Cluster expansion of a lattice gas on the ABC-stacked kagome lattice: how to share the energy among clusters

The infinite ABC-stacked kagome lattice has sites (3,0,0), (1,1,0), (0,1,1), repeated with periods (2,0,1), (0,2,−1) and (−2,2,1), with metric R² = x² + xy + y² + 4z². Each site has an occupation n = 0 or 1, and H = Σ V nᵢnⱼ + Σ W nᵢnⱼnₖ − Σ μ nᵢ, counting each pair once, with couplings labelled by symmetry class. W acts on every image of the equilateral triangle (2,−1,0), (3,0,0), (1,1,0) (2/3 per site).

class | R² | example | pairs per site
1 | 3 | (3,0,0) to (1,1,0) | 2
2 | 5 | (1,1,0) to (0,1,1) | 2

Bound the ground-state energy per site, E₀, for (V₁, V₂, W, μ) = (5, 3, −1, 6), (6, −3, 3, 8) and (3, 1, 1, 13).

With spatial averages θ = ⟨n⟩, P = ⟨nᵢnⱼ⟩ and T = ⟨nᵢnⱼnₖ⟩, the energy per site is E = 2V₁P₁ + 2V₂P₂ + (2/3)WT − μθ. If a cluster's energy ε averages to E over its symmetry images, then E₀ ≥ min ε. Equal shares divide each coefficient by the number of such terms in the cluster. Optimized shares, from a linear program, move weight between terms that are congruent under the lattice's symmetries. Consistent marginals also allow differences of congruent products that are not in H, which average to zero too. Every bound is checked exactly on all states. The clusters need not be nested, and a site's letter also stands for its value.

sites | cluster | terms in θ, P₁, P₂, T | states up to symmetry
6 | a (1,1,0), b (−1,2,0), c (0,3,0), d (0,1,1), e (1,2,1), f (−1,3,1) | 6, 6, 6, 2 | 13
8 | a (1,0,−1), b (2,−1,0), c (3,0,0), d (1,1,0), e (1,−1,1), f (−1,0,1), g (0,1,1), k (1,0,2) | 8, 6, 6, 2 | 88
9 | a (1,0,−1), b (2,1,−1), c (2,−1,0), d (3,0,0), e (1,1,0), f (−1,2,0), g (0,3,0), k (0,1,1), l (1,2,1) | 9, 8, 8, 2 | 152
12 | a (0,−1,−1), b (1,0,−1), c (−1,1,−1), d (1,−2,0), e (−1,−1,0), f (2,−1,0), g (−2,1,0), k (1,1,0), l (−1,2,0), m (1,−1,1), o (−1,0,1), p (0,1,1) | 12, 12, 12, 2 | 414

The 6-site cluster can be checked by hand. The table below lists its states up to symmetry, with their sums of the terms in θ, P₁, P₂, T, and their energies.
For (5, 3, −1, 6), equal shares for (θ, P₁, P₂, T) are (−1, 5/3, 1, −1/3), which gives ε₁ ≥ −2.
For (6, −3, 3, 8), equal shares are (−4/3, 2, −1, 1), which gives ε₂ ≥ −13/3.
For (3, 1, 1, 13), equal shares are (−13/6, 1, 1/3, 1/3), which gives ε₃ ≥ −6.

abcdef | sums of its terms | 3ε₁ | 3ε₂ | 6ε₃
000000 | 0, 0, 0, 0 | 0 | 0 | 0
000001 | 1, 0, 0, 0 | −3 | −4 | −13
000011 | 2, 1, 0, 0 | −1 | −2 | −20
000111 | 3, 3, 0, 1 | 5 | 9 | −19
001001 | 2, 0, 1, 0 | −3 | −11 | −24
001011 | 3, 1, 2, 0 | 2 | −12 | −29
001100 | 2, 0, 0, 0 | −6 | −8 | −26
001101 | 3, 1, 1, 0 | −1 | −9 | −31
001111 | 4, 3, 2, 1 | 8 | −1 | −28
011011 | 4, 2, 3, 0 | 7 | −13 | −34
011110 | 4, 2, 2, 0 | 4 | −10 | −36
011111 | 5, 4, 4, 1 | 16 | −5 | −31
111111 | 6, 6, 6, 2 | 28 | 0 | −26

For (5, 3, −1, 6), take particles only where x + y ≡ 0 mod 2 (3-site cell, space group C2/m). Its moments (θ, P₁, P₂, T) are (1/3, 0, 0, 0), so E₀ ≤ −2. The table gives a lowest state of each cluster under equal shares, and its lower bounds. Gaps, in brackets, are relative to the ordering energy (a uniformly random configuration’s energy minus this one’s), 11/12 + 2 = 35/12. Consistent marginals gain nothing over optimized shares on these clusters. An entry “same” repeats the bound to its left.

sites | lowest state | equal | optimized
6 | 001100 | −2 | same
8 | 10100101 | −3 (34%) | −2
9 | 011000110 | −8/3 (23%) | −2
12 | 001010010100 | −2 | same

So E₀ = −2. On 8 sites equal shares pick 10100101, which, averaged over the cluster's symmetries, gives ⟨b⟩ = 0 but ⟨a⟩ = 1, although these are congruent.

For (6, −3, 3, 8), take vacancies only at (0,1,1), (1,0,2), with periods (2,2,0), (−2,4,0), (0,2,2) (6-site cell, space group C2/c). Its moments are (2/3, 1/3, 1/2, 0), so E₀ ≤ −13/3. Gaps, in brackets, are relative to the ordering energy, −9/4 + 13/3 = 25/12. Consistent marginals gain nothing over optimized shares on these clusters.

sites | lowest state | equal | optimized
6 | 011011 | −13/3 | same
8 | 11011011 | −8 (176%) | −13/3
9 | 010100101 | −91/18 (35%) | −13/3
12 | 011011001011 | −14/3 (16%) | −13/3

So E₀ = −13/3. On 8 sites equal shares pick 11011011, which gives ⟨c⟩ = 0 but ⟨a⟩ = 1.

For (3, 1, 1, 13), take vacancies only where x + y ≡ 0 mod 2 (3-site cell, space group C2/m). Its moments are (2/3, 1/3, 1/3, 0), so E₀ ≤ −6. Gaps, in brackets, are relative to the ordering energy, −53/12 + 6 = 19/12. Consistent marginals gain nothing over optimized shares on these clusters.

sites | lowest state | equal | optimized
6 | 011110 | −6 | same
8 | 10111101 | −85/12 (68%) | −6
9 | 111101111 | −68/9 (98%) | −6
12 | 011110011110 | −6 | same

So E₀ = −6.

The linear programs for the two largest clusters took 0.07 s on 9 sites and 0.1 s on 12 sites.